# A lower bound for every wave function made of electron pairs in fixed orbitals: 6 electrons in 5 orbitals of pyrrolidine

Pyrrolidine (C₄H₉N, SMILES C1CCNC1, with its heavy atoms numbered from the left). Bond lengths in Å: C1–C5 1.55; C5–H14 1.09. We keep 6 electrons in 5 localized RHF/6-31G orbitals, and freeze the other 34. Filled in the mean field: 1 = σ(C1–C5), 2 = σ(C5–H14), 3 = sp(N). Empty: 4 = σ*(C1–C5), 5 = σ*(C5–H14). Only h_pp and the Coulomb and exchange integrals are kept, as no others matter below.

H = Σ h_pq E_pq + ½ Σ (pq|rs) (E_pq E_rs − δ_qr E_ps), where E_pq = a†_p↑ a_q↑ + a†_p↓ a_q↓. It is defined by these rounded integrals, in units of 5 millihartree, with h_pq = h_qp and (pq|rs) = (qp|rs) = (rs|pq). Any others are zero.
h11 = −533, h22 = −534, h33 = −443, h44 = −357, h55 = −360
(11|11) = 136, (11|22) = 80, (11|33) = 50, (11|44) = 123, (11|55) = 82, (22|22) = 138, (22|33) = 54, (22|44) = 82, (22|55) = 127, (33|33) = 144, (33|44) = 52, (33|55) = 54, (44|44) = 121, (44|55) = 84, (55|55) = 127
(12|12) = 3, (14|14) = 30, (15|15) = 4, (24|24) = 4, (25|25) = 32, (34|34) = 2, (35|35) = 1, (45|45) = 4

Proved bounds are rounded outwards, the gaps between them come from the printed numbers, and a number after “at most” is rounded up. Means, estimates and other approximate numbers below are rounded one at a time, so a list of them can miss its exact total in the last digit, and one that shows as zero may just be small.

Let E be the lowest energy of 6 electrons among states in which each of these orbitals is either empty or doubly occupied (seniority zero). They include perfect pairing, the antisymmetrized geminal power and pair coupled cluster in these orbitals, so a lower bound on E limits the expectation value of H in any of those wave functions.

## Pairs as hard-core bosons

Let b_p = a_p↓ a_p↑ and N_p = b_p†b_p, which is 0 or 1. The b of different orbitals commute, and b_p b_p† = 1 − N_p. On these states
H = Σ_p (2 h_pp + (pp|pp)) N_p + Σ_{p<q} (4 (pp|qq) − 2 K_pq) N_p N_q + Σ_{p<q} K_pq (b_p†b_q + b_q†b_p),
with K_pq = (pq|pq). Count departures from the mean-field state Φ by x_i = 1 − N_i for its filled orbitals and x_a = N_a for its empty ones. Then the first two sums are
D = −1872 + 416 x1 + 400 x2 + 326 x3 + 363 x4 + 385 x5 + 314 x1x2 + 200 x1x3 − 432 x1x4 − 320 x1x5 + 216 x2x3 − 320 x2x4 − 444 x2x5 − 204 x3x4 − 214 x3x5 + 328 x4x5

## A trial state

Moving a pair from i to a raises D by some Δ. If that were the only excitation, it would have the amplitude −t, with t = K/(Δ/2 + √(Δ²/4 + K²)), and would lower the energy by K t. These are the main ones.

| i → a | K | Δ | t | K t |
| --- | --- | --- | --- | --- |
| 1 → 4 | 30 | 347 | 0.0858 | 2.57 |
| 1 → 5 | 4 | 481 | 0.008 | 0.03 |
| 2 → 4 | 4 | 443 | 0.009 | 0.04 |
| 2 → 5 | 32 | 341 | 0.093 | 2.98 |
| 3 → 4 | 2 | 485 | 0.004 | 0.01 |
| 3 → 5 | 1 | 497 | 0.002 | 0.00 |

Tuning the amplitudes numerically for the lowest energy gives
ψ = exp(−0.09 b4†b1 − 0.01 b5†b1 − 0.01 b4†b2 − 0.09 b5†b2) Φ.
Summing exactly over its 6 configurations gives ⟨x⟩ ≈ (0.008, 0.008, 0.000, 0.008, 0.008). D has the mean −1866.38 and the hops −11.20, both rounded up, so E ≤ −1877.58.

## A nearly linear bound on D

The squares will need a positive multiple of each x, so first get rid of most of D's products. They are large, but they are nearly those of the square of the total charge. With y_i = −x_i and y_a = x_a, the sum Σ y is zero, so we may subtract (Σ λ_p y_p)(Σ y). That takes λ_p + λ_q from the coefficient of each y_p y_q, and λ_p from that of x_p, as x² = x. If every y_p y_q had the same coefficient, taking each λ to be half of it would remove them all. In general we tune the λ numerically for the best final bound, together with the bounds on the products that remain. That tuning allows the square of any combination of the b, or of the b†, and not only the simpler squares in the next section. Tuning the λ, with general squares and nothing rounded, reaches a lower bound of about −1877.63 (computed, not proved). With
λ = (148, 166, 50, 154, 174),
D = −1872 + 268 x1 + 234 x2 + 276 x3 + 209 x4 + 211 x5 + 2 x1x3 − 130 x1x4 + 2 x1x5 − 104 x2x5 + 10 x3x5
Keep each positive product k_ia x_i x_a whose filled and empty orbitals are joined by a hop, and drop the other positive products. Bound each negative one by its own x, using x_p (1 − x_q) ≥ 0:
−130 x1x4 ≥ −130 x1, −104 x2x5 ≥ −104 x2
That leaves
D ≥ −1872 + 138 x1 + 130 x2 + 276 x3 + 209 x4 + 211 x5 + 2 x1x5 + 10 x3x5

## Squares that vanish to first order

To first order in its amplitudes, a state like ψ is annihilated by B_i = b_i† + Σ_a t_ia b_a† and by B_a = b_a + Σ_i t_ia b_i. Subtract Σ z_p B_p†B_p from H. Subtract the square of b_i†b_a + t_ia too, with the weight k_ia, which uses up a kept product and costs k_ia t_ia². That removes the hop between i and a exactly if t_ia = K_ia/(z_i + z_a + k_ia). The squares of the B also contain z_p x_p + r_p (1 − x_p), where r_p = Σ_q z_q t_pq², which we round up, and the r are what lowers the bound. A hop c between two filled or two empty orbitals becomes a square when |c| (x_p + x_q) is added, so that is taken from the x too. The z should be as large as all this allows. Subtracting μ Σ y trades the filled orbitals' coefficients against the empty ones'. The numerically tuned value μ = 39 leaves room for
z = (175.5, 167.8, 314.8, 167.7, 169.8)
B1 = b1† + (30/343.2) b4† + (4/347.3) b5†
B2 = b2† + (4/335.5) b4† + (32/337.6) b5†
B3 = b3† + (2/482.5) b4† + (1/494.6) b5†
B4 = b4 + (30/343.2) b1 + (4/335.5) b2 + (2/482.5) b3
B5 = b5 + (4/347.3) b1 + (32/337.6) b2 + (1/494.6) b3

The squares' cross terms also change the hops between two filled or two empty orbitals, to c = K_pq − Σ_s z_s t_ps t_qs. The table below adds up their unrounded sizes for each orbital, and rounds up. The c are about
2.64 for 1–2, −0.06 for 1–3, −0.04 for 2–3, 3.63 for 4–5

| orbital | coefficient of x, with μ | z | r | sizes of its leftover hops | what is left |
| --- | --- | --- | --- | --- | --- |
| 1 | 177 | 175.5 | 1.304 | 2.71 | 0.094 |
| 2 | 169 | 167.8 | 1.55 | 2.69 | 0.06 |
| 3 | 315 | 314.8 | 0.004 | 0.11 | 0.094 |
| 4 | 170 | 167.7 | 1.371 | 3.64 | 0.031 |
| 5 | 172 | 169.8 | 1.533 | 3.64 | 0.093 |

No leftover is negative. The terms k t² add up to at most 0.001. Hence E ≥ −1872 − 1.304 − 1.55 − 0.004 − 1.371 − 1.533 − 0.001 = −1877.763.

The lower bound is at most 0.19 below the upper bound. Evaluating each nonnegative part in ψ shows where that slack lies.

| part | slack |
| --- | --- |
| the squares for the filled orbitals | 0.01 |
| the squares for the empty orbitals | 0.01 |
| the squares for the leftover hops | 0.13 |
| the squares of the b_i†b_a + t | 0.00 |
| the products that were dropped or bounded | 0.02 |
| the leftover terms in x, and rounding | 0.01 |
| rounding of the total and of the rows above | 0.01 |

## Putting the other hops to work

A hop K between two filled or two empty orbitals was paid for by the plain square of b_p + b_q or its adjoint, which doesn't vanish on ψ. Use the square of B_p + B_q instead. It pays for part of the main hops as well, and should win back up to about K Σ_s (t_ps + t_qs)².

| hop | K | estimated gain |
| --- | --- | --- |
| 1–2 | 3 | 0.06 |
| 4–5 | 4 | 0.08 |

Do this for 1–2 and 4–5. So subtract Σ Z_pq B_p†B_q, where the matrix Z has z on its diagonal and these K off it, and is positive definite. The amplitudes must now solve Σ_j Z_ij t_ja + Σ_b t_ib Z_ba + k_ia t_ia = K_ia, and r_p = Σ t_pq Z_qs t_sp. With μ = 39, take
z = (177.8, 170.1, 314.8, 170.9, 173.1)
B1 = b1† + 0.0858 b4† + 0.0096 b5†
B2 = b2† + 0.0099 b4† + 0.093 b5†
B3 = b3† + 0.0041 b4† + 0.002 b5†
B4 = b4 + 0.0858 b1 + 0.0099 b2 + 0.0041 b3
B5 = b5 + 0.0096 b1 + 0.093 b2 + 0.002 b3

The squares' cross terms also change the hops between two filled or two empty orbitals, to c = K_pq − Z_pq − Σ t_ps Z_su t_uq. The table below adds up their unrounded sizes for each orbital, and rounds up. The c are about
−0.33 for 1–2, −0.06 for 1–3, −0.04 for 2–3, −0.33 for 4–5

| orbital | coefficient of x, with μ | z | r | sizes of its leftover hops | what is left |
| --- | --- | --- | --- | --- | --- |
| 1 | 177 | 177.8 | 1.281 | 0.4 | 0.081 |
| 2 | 169 | 170.1 | 1.522 | 0.38 | 0.042 |
| 3 | 315 | 314.8 | 0.004 | 0.11 | 0.094 |
| 4 | 170 | 170.9 | 1.336 | 0.33 | 0.106 |
| 5 | 172 | 173.1 | 1.495 | 0.33 | 0.065 |

No leftover is negative. Rounding the amplitudes leaves hops between filled and empty orbitals whose sizes add up to at most 0.056. The terms k t² add up to at most 0.001. Hence E ≥ −1872 − 1.281 − 1.522 − 0.004 − 1.336 − 1.495 − 0.056 − 0.001 = −1877.695.

The lower bound is at most 0.12 below the upper bound. Evaluating each nonnegative part in ψ shows where that slack lies.

| part | slack |
| --- | --- |
| the squares for the filled orbitals | 0.01 |
| the squares for the empty orbitals | 0.01 |
| the squares for the leftover hops | 0.01 |
| the squares of the b_i†b_a + t | 0.00 |
| the products that were dropped or bounded | 0.02 |
| the leftover terms in x, and rounding | 0.06 |
| rounding of the total and of the rows above | 0.01 |

## Testing a natural-orbital functional

Piris's functional PNOF7 prescribes the means of x_p x_q and b_p†b_q directly, without a wave function. Pair the orbitals as 1–4 and 2–5, and let φ_p = √(⟨x_p⟩(1 − ⟨x_p⟩)). The two orbitals of a pair are excited together, with ⟨b_i†b_a⟩ = −φ_i. Orbitals of different pairs are excited independently, and yet have ⟨b_p†b_q⟩ = −φ_p φ_q. With ⟨x⟩ = 0.008 and 0.009 for the pairs, which is near its minimum, and 0 for any other orbital, its energy is about −1877.80. That is below the bound, so no paired state has these means, and some part of the proof must be negative for them.

| part | value for PNOF7 |
| --- | --- |
| the squares for the filled orbitals | −0.08 |
| the squares for the empty orbitals | −0.10 |
| the squares for the leftover hops | 0.02 |
| the squares of the b_i†b_a + t | 0.00 |
| the products that were dropped or bounded | 0.00 |
| the leftover terms in x, and rounding | 0.06 |
| rounding of the total and of the rows above | −0.01 |

## Result

So, rounding outwards, −1877.70 ≤ E ≤ −1877.58 is proved for this Hamiltonian. The window is 0.12 wide (about 0.60 millihartree), against the 5.58 by which the upper bound lies below the mean-field determinant. Diagonalizing in floating point gives E ≈ −1877.61, which isn't part of the proof.

# The same method for 6 electrons in 5 orbitals of pyrrolidine with its C5–H14 bond stretched to 2.25 Å

Pyrrolidine (C₄H₉N, SMILES C1CCNC1, with its heavy atoms numbered from the left), with its C5–H14 bond stretched from 1.09 to 2.25 Å. Bond lengths in Å: C1–C5 1.54. We keep 6 electrons in 5 localized RHF/6-31G orbitals, and freeze the other 34. Filled in the mean field: 1 = σ(C1–C5), 2 = σ(C5–H14), 3 = sp(N). Empty: 4 = σ*(C1–C5), 5 = σ*(C5–H14). Only h_pp and the Coulomb and exchange integrals are kept, as no others matter below.

H = Σ h_pq E_pq + ½ Σ (pq|rs) (E_pq E_rs − δ_qr E_ps), where E_pq = a†_p↑ a_q↑ + a†_p↓ a_q↓. It is defined by these rounded integrals, in units of 5 millihartree, with h_pq = h_qp and (pq|rs) = (qp|rs) = (rs|pq). Any others are zero.
h11 = −506, h22 = −360, h33 = −428, h44 = −321, h55 = −364
(11|11) = 137, (11|22) = 60, (11|33) = 51, (11|44) = 124, (11|55) = 76, (22|22) = 87, (22|33) = 45, (22|44) = 59, (22|55) = 85, (33|33) = 141, (33|44) = 51, (33|55) = 55, (44|44) = 122, (44|55) = 75, (55|55) = 96
(12|12) = 3, (14|14) = 30, (15|15) = 5, (23|23) = 1, (24|24) = 2, (25|25) = 31, (34|34) = 1, (35|35) = 4, (45|45) = 5

Let E be the lowest energy of 6 electrons among states in which each of these orbitals is either empty or doubly occupied (seniority zero).

## Pairs as hard-core bosons

On these states
H = Σ_p (2 h_pp + (pp|pp)) N_p + Σ_{p<q} (4 (pp|qq) − 2 K_pq) N_p N_q + Σ_{p<q} K_pq (b_p†b_q + b_q†b_p),
with K_pq = (pq|pq). Count departures from the mean-field state Φ by x_i = 1 − N_i for its filled orbitals and x_a = N_a for its empty ones. Then the first two sums are
D = −1607 + 437 x1 + 221 x2 + 333 x3 + 350 x4 + 152 x5 + 234 x1x2 + 204 x1x3 − 436 x1x4 − 294 x1x5 + 178 x2x3 − 232 x2x4 − 278 x2x5 − 202 x3x4 − 212 x3x5 + 290 x4x5

## A trial state

| i → a | K | Δ | t | K t |
| --- | --- | --- | --- | --- |
| 1 → 4 | 30 | 351 | 0.085 | 2.55 |
| 1 → 5 | 5 | 295 | 0.0169 | 0.08 |
| 2 → 4 | 2 | 339 | 0.006 | 0.01 |
| 2 → 5 | 31 | 95 | 0.2974 | 9.22 |
| 3 → 4 | 1 | 481 | 0.002 | 0.00 |
| 3 → 5 | 4 | 273 | 0.015 | 0.06 |

Tuning the amplitudes numerically for the lowest energy gives
ψ = exp(−0.08 b4†b1 − 0.01 b5†b1 − 0.3 b5†b2 − 0.01 b5†b3) Φ.
Summing exactly over its 7 configurations gives ⟨x⟩ ≈ (0.006, 0.083, 0.000, 0.006, 0.083). D has the mean −1596.874 and the hops −21.966, both rounded up, so E ≤ −1618.84.

## A nearly linear bound on D

With y_i = −x_i and y_a = x_a, the sum Σ y is zero, so we may subtract (Σ λ_p y_p)(Σ y). Tuning the λ, with general squares and nothing rounded, reaches a lower bound of about −1618.88 (computed, not proved). With
λ = (143, 91, 61, 141, 151),
D = −1607 + 294 x1 + 130 x2 + 272 x3 + 209 x4 + x5 − 152 x1x4 + 26 x2x3 − 36 x2x5 − 2 x4x5
Drop the positive products. Bound each negative one by its own x, using x_p (1 − x_q) ≥ 0:
−152 x1x4 ≥ −152 x4, −36 x2x5 ≥ −36 x2, −2 x4x5 ≥ −2 x4
That leaves
D ≥ −1607 + 294 x1 + 94 x2 + 272 x3 + 55 x4 + x5

## Squares that vanish to first order

Subtract Σ z_p B_p†B_p from H. That removes the hop between i and a exactly if t_ia = K_ia/(z_i + z_a). The numerically tuned value μ = −47 leaves room for
z = (245, 48.5, 224.1, 99.4, 48.6)
B1 = b1† + (30/344.4) b4† + (5/293.6) b5†
B2 = b2† + (2/147.9) b4† + (31/97.1) b5†
B3 = b3† + (1/323.5) b4† + (4/272.7) b5†
B4 = b4 + (30/344.4) b1 + (2/147.9) b2 + (1/323.5) b3
B5 = b5 + (5/293.6) b1 + (31/97.1) b2 + (4/272.7) b3

The squares' cross terms also change the hops between two filled or two empty orbitals, to c = K_pq − Σ_s z_s t_ps t_qs. The table below adds up their unrounded sizes for each orbital, and rounds up. The c are about
2.62 for 1–2, −0.04 for 1–3, 0.77 for 2–3, 4.42 for 4–5

| orbital | coefficient of x, with μ | z | r | sizes of its leftover hops | what is left |
| --- | --- | --- | --- | --- | --- |
| 1 | 247 | 245 | 0.769 | 2.66 | 0.109 |
| 2 | 47 | 48.5 | 4.972 | 3.39 | 0.082 |
| 3 | 225 | 224.1 | 0.012 | 0.81 | 0.102 |
| 4 | 102 | 99.4 | 1.871 | 4.42 | 0.051 |
| 5 | 48 | 48.6 | 5.063 | 4.42 | 0.043 |

No leftover is negative. Hence E ≥ −1607 − 0.769 − 4.972 − 0.012 − 1.871 − 5.063 = −1619.687.

The lower bound is at most 0.85 below the upper bound.

| part | slack |
| --- | --- |
| the squares for the filled orbitals | 0.06 |
| the squares for the empty orbitals | 0.05 |
| the squares for the leftover hops | 0.72 |
| the products that were dropped or bounded | 0.01 |
| the leftover terms in x, and rounding | 0.01 |

## Putting the other hops to work

A hop K between two filled or two empty orbitals was paid for by the plain square of b_p + b_q or its adjoint, which doesn't vanish on ψ. Use the square of B_p + B_q instead.

| hop | K | estimated gain |
| --- | --- | --- |
| 1–2 | 3 | 0.37 |
| 2–3 | 1 | 0.11 |
| 4–5 | 5 | 0.61 |

Do this for 1–2, 2–3 and 4–5. So subtract Σ Z_pq B_p†B_q, where the matrix Z has z on its diagonal and these K off it, and is positive definite. The amplitudes must now solve Σ_j Z_ij t_ja + Σ_b t_ib Z_ba = K_ia, and r_p = Σ t_pq Z_qs t_sp. With μ = −46, take
z = (248.3, 52, 225.7, 102.4, 51.3)
B1 = b1† + 0.0854 b4† + 0.0123 b5†
B2 = b2† + 0.0016 b4† + 0.2995 b5†
B3 = b3† + 0.0028 b4† + 0.0133 b5†
B4 = b4 + 0.0854 b1 + 0.0016 b2 + 0.0028 b3
B5 = b5 + 0.0123 b1 + 0.2995 b2 + 0.0133 b3

The squares' cross terms also change the hops between two filled or two empty orbitals, to c = K_pq − Z_pq − Σ t_ps Z_su t_uq. The table below adds up their unrounded sizes for each orbital, and rounds up. The c are about
−0.33 for 1–2, −0.04 for 1–3, −0.21 for 2–3, −0.37 for 4–5

| orbital | coefficient of x, with μ | z | r | sizes of its leftover hops | what is left |
| --- | --- | --- | --- | --- | --- |
| 1 | 248 | 248.3 | 0.766 | 0.37 | 0.096 |
| 2 | 48 | 52 | 4.607 | 0.55 | 0.057 |
| 3 | 226 | 225.7 | 0.011 | 0.25 | 0.061 |
| 4 | 101 | 102.4 | 1.814 | 0.38 | 0.034 |
| 5 | 47 | 51.3 | 4.772 | 0.38 | 0.092 |

No leftover is negative. Rounding the amplitudes leaves hops between filled and empty orbitals whose sizes add up to at most 0.05. Hence E ≥ −1607 − 0.766 − 4.607 − 0.011 − 1.814 − 4.772 − 0.05 = −1619.02.

The lower bound is at most 0.18 below the upper bound.

| part | slack |
| --- | --- |
| the squares for the filled orbitals | 0.01 |
| the squares for the empty orbitals | 0.01 |
| the squares for the leftover hops | 0.08 |
| the products that were dropped or bounded | 0.01 |
| the leftover terms in x, and rounding | 0.07 |

## Testing a natural-orbital functional

Piris's functional PNOF7 prescribes the means of x_p x_q and b_p†b_q directly, without a wave function. Pair the orbitals as 1–4 and 2–5, and let φ_p = √(⟨x_p⟩(1 − ⟨x_p⟩)). With ⟨x⟩ = 0.009 and 0.087 for the pairs, which is near its minimum, and 0 for any other orbital, its energy is about −1619.52. That is below the bound, so no paired state has these means, and some part of the proof must be negative for them.

| part | value for PNOF7 |
| --- | --- |
| the squares for the filled orbitals | −0.31 |
| the squares for the empty orbitals | −0.40 |
| the squares for the leftover hops | 0.12 |
| the products that were dropped or bounded | 0.02 |
| the leftover terms in x, and rounding | 0.07 |

## Result

So −1619.02 ≤ E ≤ −1618.84 is proved for this Hamiltonian. The window is 0.18 wide (about 0.90 millihartree), against the 11.84 by which the upper bound lies below the mean-field determinant. Diagonalizing in floating point gives E ≈ −1618.86, which isn't part of the proof.

# The same method for 8 electrons in 8 orbitals of protonated hydrogen cyanide with its C–N–H4 angle at 95°

Protonated hydrogen cyanide (CH₂N⁺, SMILES C#[NH+]), with its C–N–H4 angle set to 95°. It lies in the xy plane. Bond lengths in Å: C–N 1.13; N–H4 1.02. We keep 8 electrons in 8 delocalized RHF/cc-pVDZ orbitals, named by their main parts, and freeze the other 6. Filled in the mean field: 1 = σ(C–N) + σ(C–N–H4), 2 = σ(C–N) − σ(C–N–H4) − sp(N), 3 = σ(C–N–H4) − sp(N), 4 = πz(C–N). Empty: 5 = π*(C–N), 6 = πz*(C–N), 7 = σ*(N–H4), 8 = σ*(C–N). Only h_pp and the Coulomb and exchange integrals are kept, as no others matter below.

H = Σ h_pq E_pq + ½ Σ (pq|rs) (E_pq E_rs − δ_qr E_ps), where E_pq = a†_p↑ a_q↑ + a†_p↓ a_q↓. It is defined by these rounded integrals, in units of 5 millihartree, with h_pq = h_qp and (pq|rs) = (qp|rs) = (rs|pq). Any others are zero.
h11 = −1150, h22 = −973, h33 = −928, h44 = −899, h55 = −738, h66 = −802, h77 = −738, h88 = −774
(11|11) = 153, (11|22) = 124, (11|33) = 116, (11|44) = 120, (11|55) = 101, (11|66) = 113, (11|77) = 108, (11|88) = 144, (22|22) = 130, (22|33) = 109, (22|44) = 102, (22|55) = 90, (22|66) = 99, (22|77) = 119, (22|88) = 116, (33|33) = 127, (33|44) = 101, (33|55) = 89, (33|66) = 101, (33|77) = 99, (33|88) = 115, (44|44) = 111, (44|55) = 92, (44|66) = 108, (44|77) = 89, (44|88) = 119, (55|55) = 106, (55|66) = 96, (55|77) = 81, (55|88) = 107, (66|66) = 111, (66|77) = 87, (66|88) = 117, (77|77) = 127, (77|88) = 99, (88|88) = 149
(12|12) = 25, (13|13) = 16, (14|14) = 19, (15|15) = 6, (16|16) = 8, (17|17) = 9, (18|18) = 23, (23|23) = 8, (24|24) = 5, (25|25) = 11, (26|26) = 5, (27|27) = 22, (28|28) = 12, (34|34) = 6, (35|35) = 19, (36|36) = 7, (37|37) = 8, (38|38) = 9, (45|45) = 3, (46|46) = 31, (47|47) = 3, (48|48) = 7, (56|56) = 4, (57|57) = 10, (58|58) = 8, (67|67) = 3, (68|68) = 9, (78|78) = 5

Let E be the lowest energy of 8 electrons among states in which each of these orbitals is either empty or doubly occupied (seniority zero).

## Pairs as hard-core bosons

On these states
H = Σ_p (2 h_pp + (pp|pp)) N_p + Σ_{p<q} (4 (pp|qq) − 2 K_pq) N_p N_q + Σ_{p<q} K_pq (b_p†b_q + b_q†b_p),
with K_pq = (pq|pq). Count departures from the mean-field state Φ by x_i = 1 − N_i for its filled orbitals and x_a = N_a for its empty ones. Then the first two sums are
D = −4849 + 827 x1 + 552 x2 + 485 x3 + 455 x4 + 40 x5 + 89 x6 + 227 x7 + 475 x8 + 446 x1x2 + 432 x1x3 + 442 x1x4 − 392 x1x5 − 436 x1x6 − 414 x1x7 − 530 x1x8 + 420 x2x3 + 398 x2x4 − 338 x2x5 − 386 x2x6 − 432 x2x7 − 440 x2x8 + 392 x3x4 − 318 x3x5 − 390 x3x6 − 380 x3x7 − 442 x3x8 − 362 x4x5 − 370 x4x6 − 350 x4x7 − 462 x4x8 + 376 x5x6 + 304 x5x7 + 412 x5x8 + 342 x6x7 + 450 x6x8 + 386 x7x8

## A trial state

Of the 16 excitations with a nonzero K, we keep only the ten with the largest t.

| i → a | K | Δ | t | K t |
| --- | --- | --- | --- | --- |
| 1 → 8 | 23 | 772 | 0.02977 | 0.68 |
| 2 → 5 | 11 | 254 | 0.0432 | 0.48 |
| 2 → 6 | 5 | 255 | 0.020 | 0.10 |
| 2 → 7 | 22 | 347 | 0.063 | 1.39 |
| 2 → 8 | 12 | 587 | 0.02043 | 0.25 |
| 3 → 5 | 19 | 207 | 0.091 | 1.73 |
| 3 → 6 | 7 | 184 | 0.038 | 0.27 |
| 3 → 7 | 8 | 332 | 0.024 | 0.19 |
| 4 → 5 | 3 | 133 | 0.023 | 0.07 |
| 4 → 6 | 31 | 174 | 0.173 | 5.36 |

Tuning the amplitudes numerically for the lowest energy gives
ψ = exp(−0.03 b8†b1 − 0.04 b5†b2 − 0.01 b6†b2 − 0.06 b7†b2 − 0.02 b8†b2 − 0.09 b5†b3 − 0.03 b6†b3 − 0.02 b7†b3 − 0.01 b5†b4 − 0.17 b6†b4) Φ.
Summing exactly over its 47 configurations gives ⟨x⟩ ≈ (0.001, 0.006, 0.009, 0.028, 0.010, 0.029, 0.004, 0.001). D has the mean −4839.54 and the hops −19.51, both rounded up, so E ≤ −4859.05.

## A nearly linear bound on D

With y_i = −x_i and y_a = x_a, the sum Σ y is zero, so we may subtract (Σ λ_p y_p)(Σ y). Tuning the λ, with general squares and nothing rounded, reaches a lower bound of about −4859.78 (computed, not proved). With
λ = (239, 195, 193, 203, 159, 197, 145, 253),
D = −4849 + 588 x1 + 357 x2 + 292 x3 + 252 x4 − 119 x5 − 108 x6 + 82 x7 + 222 x8 + 12 x1x2 + 6 x1x5 − 30 x1x7 − 38 x1x8 + 32 x2x3 + 16 x2x5 + 6 x2x6 − 92 x2x7 + 8 x2x8 − 4 x3x4 + 34 x3x5 − 42 x3x7 + 4 x3x8 + 30 x4x6 − 2 x4x7 − 6 x4x8 + 20 x5x6 − 12 x7x8
Keep each positive product k_ia x_i x_a whose filled and empty orbitals are joined by a hop, and drop the other positive products. Bound each negative one by its own x, using x_p (1 − x_q) ≥ 0:
−30 x1x7 ≥ −30 x1, −38 x1x8 ≥ −38 x1, −92 x2x7 ≥ −92 x7, −4 x3x4 ≥ −4 x3, −42 x3x7 ≥ −42 x7, −2 x4x7 ≥ −2 x7, −6 x4x8 ≥ −6 x8, −12 x7x8 ≥ −12 x8
That leaves
D ≥ −4849 + 520 x1 + 357 x2 + 288 x3 + 252 x4 − 119 x5 − 108 x6 − 54 x7 + 204 x8 + 6 x1x5 + 16 x2x5 + 6 x2x6 + 8 x2x8 + 34 x3x5 + 4 x3x8 + 30 x4x6

## Squares that vanish to first order

Subtract Σ z_p B_p†B_p from H. Subtract the square of b_i†b_a + t_ia too, with the weight k_ia, which uses up a kept product and costs k_ia t_ia². That removes the hop between i and a exactly if t_ia = K_ia/(z_i + z_a + k_ia). The numerically tuned value μ = −182 leaves room for
z = (280.3, 140.4, 79.6, 45.7, 45.5, 63.1, 113.8, 366.1)
B1 = b1† + (6/331.8) b5† + (8/343.4) b6† + (9/394.1) b7† + (23/646.4) b8†
B2 = b2† + (11/201.9) b5† + (5/209.5) b6† + (22/254.2) b7† + (12/514.5) b8†
B3 = b3† + (19/159.1) b5† + (7/142.7) b6† + (8/193.4) b7† + (9/449.7) b8†
B4 = b4† + (3/91.2) b5† + (31/138.8) b6† + (3/159.5) b7† + (7/411.8) b8†
B5 = b5 + (6/331.8) b1 + (11/201.9) b2 + (19/159.1) b3 + (3/91.2) b4
B6 = b6 + (8/343.4) b1 + (5/209.5) b2 + (7/142.7) b3 + (31/138.8) b4
B7 = b7 + (9/394.1) b1 + (22/254.2) b2 + (8/193.4) b3 + (3/159.5) b4
B8 = b8 + (23/646.4) b1 + (12/514.5) b2 + (9/449.7) b3 + (7/411.8) b4

The squares' cross terms also change the hops between two filled or two empty orbitals, to c = K_pq − Σ_s z_s t_ps t_qs. The table below adds up their unrounded sizes for each orbital, and rounds up. The c are about
24.39 for 1–2, 15.46 for 1–3, 18.37 for 1–4, 7.05 for 2–3, 4.25 for 2–4, 4.92 for 3–4, 2.90 for 5–6, 8.80 for 5–7, 7.43 for 5–8, 2.21 for 6–7, 8.44 for 6–8, 4.41 for 7–8

| orbital | coefficient of x, with μ | z | r | sizes of its leftover hops | what is left |
| --- | --- | --- | --- | --- | --- |
| 1 | 338 | 280.3 | 0.572 | 58.23 | 0.042 |
| 2 | 175 | 140.4 | 1.223 | 35.7 | 0.123 |
| 3 | 106 | 79.6 | 1.143 | 27.44 | 0.103 |
| 4 | 70 | 45.7 | 3.343 | 27.55 | 0.093 |
| 5 | 63 | 45.5 | 1.694 | 19.13 | 0.064 |
| 6 | 74 | 63.1 | 2.704 | 13.55 | 0.054 |
| 7 | 128 | 113.8 | 1.351 | 15.42 | 0.131 |
| 8 | 386 | 366.1 | 0.477 | 20.28 | 0.097 |

No leftover is negative. The terms k t² add up to at most 2.041. Hence E ≥ −4849 − 0.572 − 1.223 − 1.143 − 3.343 − 1.694 − 2.704 − 1.351 − 0.477 − 2.041 = −4863.548.

The lower bound is at most 4.50 below the upper bound.

| part | slack |
| --- | --- |
| the squares for the filled orbitals | 0.91 |
| the squares for the empty orbitals | 0.85 |
| the squares for the leftover hops | 2.26 |
| the squares of the b_i†b_a + t | 0.17 |
| the products that were dropped or bounded | 0.29 |
| the leftover terms in x, and rounding | 0.01 |
| rounding of the total and of the rows above | 0.01 |

## Putting the other hops to work

A hop K between two filled or two empty orbitals was paid for by the plain square of b_p + b_q or its adjoint, which doesn't vanish on ψ. Use the square of B_p + B_q instead.

| hop | K | estimated gain |
| --- | --- | --- |
| 1–2 | 25 | 0.57 |
| 1–3 | 16 | 0.50 |
| 1–4 | 19 | 1.29 |
| 2–3 | 8 | 0.43 |
| 2–4 | 5 | 0.41 |
| 3–4 | 6 | 0.61 |
| 5–6 | 4 | 0.41 |
| 5–7 | 10 | 0.50 |
| 5–8 | 8 | 0.25 |
| 6–7 | 3 | 0.24 |
| 6–8 | 9 | 0.61 |
| 7–8 | 5 | 0.10 |

Do this for 1–2, 1–3, 1–4, 2–3, 2–4, 3–4, 5–6, 5–7, 5–8, 6–7, 6–8 and 7–8. So subtract Σ Z_pq B_p†B_q, where the matrix Z has z on its diagonal and these K off it, and is positive definite. The amplitudes must now solve Σ_j Z_ij t_ja + Σ_b t_ib Z_ba + k_ia t_ia = K_ia, and r_p = Σ t_pq Z_qs t_sp. With μ = −186, take
z = (333.2, 170.3, 101.1, 67, 66.1, 78.6, 131.1, 389)
B1 = b1† + 0.0075 b5† + 0.0087 b6† + 0.0139 b7† + 0.0303 b8†
B2 = b2† + 0.0363 b5† + 0.0124 b6† + 0.0694 b7† + 0.0182 b8†
B3 = b3† + 0.0896 b5† + 0.0287 b6† + 0.0264 b7† + 0.0146 b8†
B4 = b4† + 0.0097 b5† + 0.1734 b6† + 0.0079 b7† + 0.01 b8†
B5 = b5 + 0.0075 b1 + 0.0363 b2 + 0.0896 b3 + 0.0097 b4
B6 = b6 + 0.0087 b1 + 0.0124 b2 + 0.0287 b3 + 0.1734 b4
B7 = b7 + 0.0139 b1 + 0.0694 b2 + 0.0264 b3 + 0.0079 b4
B8 = b8 + 0.0303 b1 + 0.0182 b2 + 0.0146 b3 + 0.01 b4

The squares' cross terms also change the hops between two filled or two empty orbitals, to c = K_pq − Z_pq − Σ t_ps Z_su t_uq. The table below adds up their unrounded sizes for each orbital, and rounds up. The c are about
−0.41 for 1–2, −0.34 for 1–3, −0.32 for 1–4, −0.70 for 2–3, −0.44 for 2–4, −0.66 for 3–4, −0.67 for 5–6, −0.83 for 5–7, −0.44 for 5–8, −0.54 for 6–7, −0.45 for 6–8, −0.50 for 7–8

| orbital | coefficient of x, with μ | z | r | sizes of its leftover hops | what is left |
| --- | --- | --- | --- | --- | --- |
| 1 | 334 | 333.2 | 0.409 | 1.08 | 0.129 |
| 2 | 171 | 170.3 | 0.946 | 1.56 | 0.086 |
| 3 | 102 | 101.1 | 0.875 | 1.71 | 0.065 |
| 4 | 66 | 67 | 2.474 | 1.43 | 0.044 |
| 5 | 67 | 66.1 | 1.165 | 1.94 | 0.125 |
| 6 | 78 | 78.6 | 2.307 | 1.67 | 0.037 |
| 7 | 132 | 131.1 | 1.061 | 1.87 | 0.091 |
| 8 | 390 | 389 | 0.452 | 1.4 | 0.052 |

No leftover is negative. Rounding the amplitudes leaves hops between filled and empty orbitals whose sizes add up to at most 0.145. The terms k t² add up to at most 1.201. Hence E ≥ −4849 − 0.409 − 0.946 − 0.875 − 2.474 − 1.165 − 2.307 − 1.061 − 0.452 − 0.145 − 1.201 = −4860.035.

The lower bound is at most 0.99 below the upper bound.

| part | slack |
| --- | --- |
| the squares for the filled orbitals | 0.19 |
| the squares for the empty orbitals | 0.20 |
| the squares for the leftover hops | 0.11 |
| the squares of the b_i†b_a + t | 0.03 |
| the products that were dropped or bounded | 0.29 |
| the leftover terms in x, and rounding | 0.15 |
| rounding of the total and of the rows above | 0.02 |

## Testing a natural-orbital functional

Piris's functional PNOF7 prescribes the means of x_p x_q and b_p†b_q directly, without a wave function. Pair the orbitals as 2–7, 3–5 and 4–6, and let φ_p = √(⟨x_p⟩(1 − ⟨x_p⟩)). With ⟨x⟩ = 0.007, 0.015 and 0.036 for the pairs, which is near its minimum, and 0 for any other orbital, its energy is about −4859.18. That is above the proved bound, so this test doesn't rule these means out. We paired only orbitals whose t in the first table is over 0.05, and more pairs could lower that energy.

## Result

So, rounding outwards, −4860.04 ≤ E ≤ −4859.05 is proved for this Hamiltonian. The window is 0.99 wide (about 5.0 millihartree), against the 10.05 by which the upper bound lies below the mean-field determinant. Diagonalizing in floating point gives E ≈ −4859.36, which isn't part of the proof.